Anisotropic two-photon Rabi model: fifth level of a sector

A doublet (σz = ±1, σ₊ = σ₋† = |↑⟩⟨↓|) couples to an untruncated oscillator a. In units of a's quantum,
H = a†a + σz + 0.25(a²σ₊ + a†²σ₋) + 0.3(a†²σ₊ + a²σ₋).
Enclose the fifth-lowest eigenvalue E among the states that H connects to |0,↓⟩ (no quanta).

Bounds are rounded outwards (lower ones down, upper ones up). Gaps come from the printed numbers.

a²σ₊ annihilates |0,↓⟩, and a†²σ₊ and a†²σ₋ alternately generate |0,↓⟩, |2,↑⟩, |4,↓⟩, |6,↑⟩, |8,↓⟩, …. In this chain d(n) = ⟨n|H|n⟩ and β(n) = ⟨n−1|H|n⟩², counting sites from 0.
|4j,↓⟩: d(2j) = 4j − 1, β(2j) = 0.0625(4j)(4j−1).
|4j+2,↑⟩: d(2j+1) = (4j+2) + 1 = 4j + 3, β(2j+1) = 0.09(4j+2)(4j+1).
Thus d = −1, 3, 3, 7, 7, 11, 11, 15, … and β = 0, 0.18, 0.75, 2.7, 3.5, 8.1, 8.25, 16.38, ….

For any weight q > 0, a link can lower the energy by at most qψ(n)² + (β/q)ψ(n−1)², by a completed square. So H ≥ diag R, with R(n) = d(n) − q(n) − β(n+1)/q(n+1) and q(0) = 0. For the tail, q(2j) = 0.25(4j) and q(2j+1) = 0.4(4j+2) give
R(2j) = 4j − 1 − 0.25(4j) − 0.225(4j+1) = 2.1j − 1.225,
R(2j+1) = 4j + 3 − 0.4(4j+2) − 0.25(4j+3) = 1.4j + 1.45.
Beyond site 14, R(n) ≥ R(15) = 11.25 ≥ x = 6.762, so there the pivots of H − x, eliminated inwards by p(n) = d(n) − x − β(n+1)/p(n+1), are at least q(n). From q(15) = 12, rounding down:
p(14): 20.238 − 78.3/12 → 13.713
p(13): 20.238 − 47.25/13.713 → 16.792
p(12): 16.238 − 58.5/16.792 → 12.754
p(11): 16.238 − 34.5/12.754 → 13.532
p(10): 12.238 − 41.58/13.532 → 9.165
p(9): 12.238 − 23.75/9.165 → 9.646
p(8): 8.238 − 27.54/9.646 → 5.382
p(7): 8.238 − 15/5.382 → 5.45
p(6): 4.238 − 16.38/5.45 → 1.232
p(5): 4.238 − 8.25/1.232 → −2.459
p(4): 0.238 + 8.1/2.459 → 3.532
p(3): 0.238 − 3.5/3.532 → −0.753
p(2): −3.762 + 2.7/0.753 → −0.177
p(1): −3.762 + 0.75/0.177 → 0.475
p(0): −7.762 − 0.18/0.475 → −8.141
With four negative pivots, Sylvester's law of inertia allows at most four levels below x, so E ≥ 6.762.

Cutting the chain after site 14 can only raise each level (Ritz). At x = 6.764, rounding up:
p(14): 20.236 → 20.236
p(13): 20.236 − 47.25/20.236 → 17.902
p(12): 16.236 − 58.5/17.902 → 12.969
p(11): 16.236 − 34.5/12.969 → 13.576
p(10): 12.236 − 41.58/13.576 → 9.174
p(9): 12.236 − 23.75/9.174 → 9.648
p(8): 8.236 − 27.54/9.648 → 5.382
p(7): 8.236 − 15/5.382 → 5.449
p(6): 4.236 − 16.38/5.449 → 1.23
p(5): 4.236 − 8.25/1.23 → −2.471
p(4): 0.236 + 8.1/2.471 → 3.515
p(3): 0.236 − 3.5/3.515 → −0.759
p(2): −3.764 + 2.7/0.759 → −0.206
p(1): −3.764 + 0.75/0.206 → −0.123
p(0): −7.764 + 0.18/0.123 → −6.3
Five are negative, so E < 6.764.

Likewise, with more digits and enough sites to converge, for levels 1 to 6:
level | uncoupled | lower | upper
1 | −1 | −1.0469 | −1.0468
2 | 3 | 1.7931 | 1.7932
3 | 3 | 3.4529 | 3.4530
4 | 7 | 4.5520 | 4.5521
5 | 7 | 6.7634 | 6.7635
6 | 11 | 8.4123 | 8.4124
Levels 3 and 4 stay at least 1.09 apart.

Levels 4 to 6 have the mean spacing D ≈ 1.93. Each row is a separate certificate, whose pivots keep more digits than the worked ones.
last site kept | lower (pivots) | upper (chain cut there) | gap/D | time
4 | 4.25 (tail) | 9.11 | 2.5 | 4 ms
6 | 5.65 (tail) | 7.82 | 1.1 | 3 ms
8 | 6.63 | 6.95 | 0.17 | 6 ms
11 | 6.754 | 6.768 | 0.0073 | 5 ms
15 | 6.763419 | 6.763440 | 1.1e-5 | 5 ms
18 | 6.763433968 | 6.763434036 | 3.5e-8 | 5 ms
(tail): set by the least R further out.

The uncertified eigenvector's largest weights are 35% on |12,↓⟩, 19% on |14,↑⟩ and 17% on |6,↑⟩, with ⟨a†a⟩ ≈ 11.4 and ⟨σz⟩ ≈ −0.081.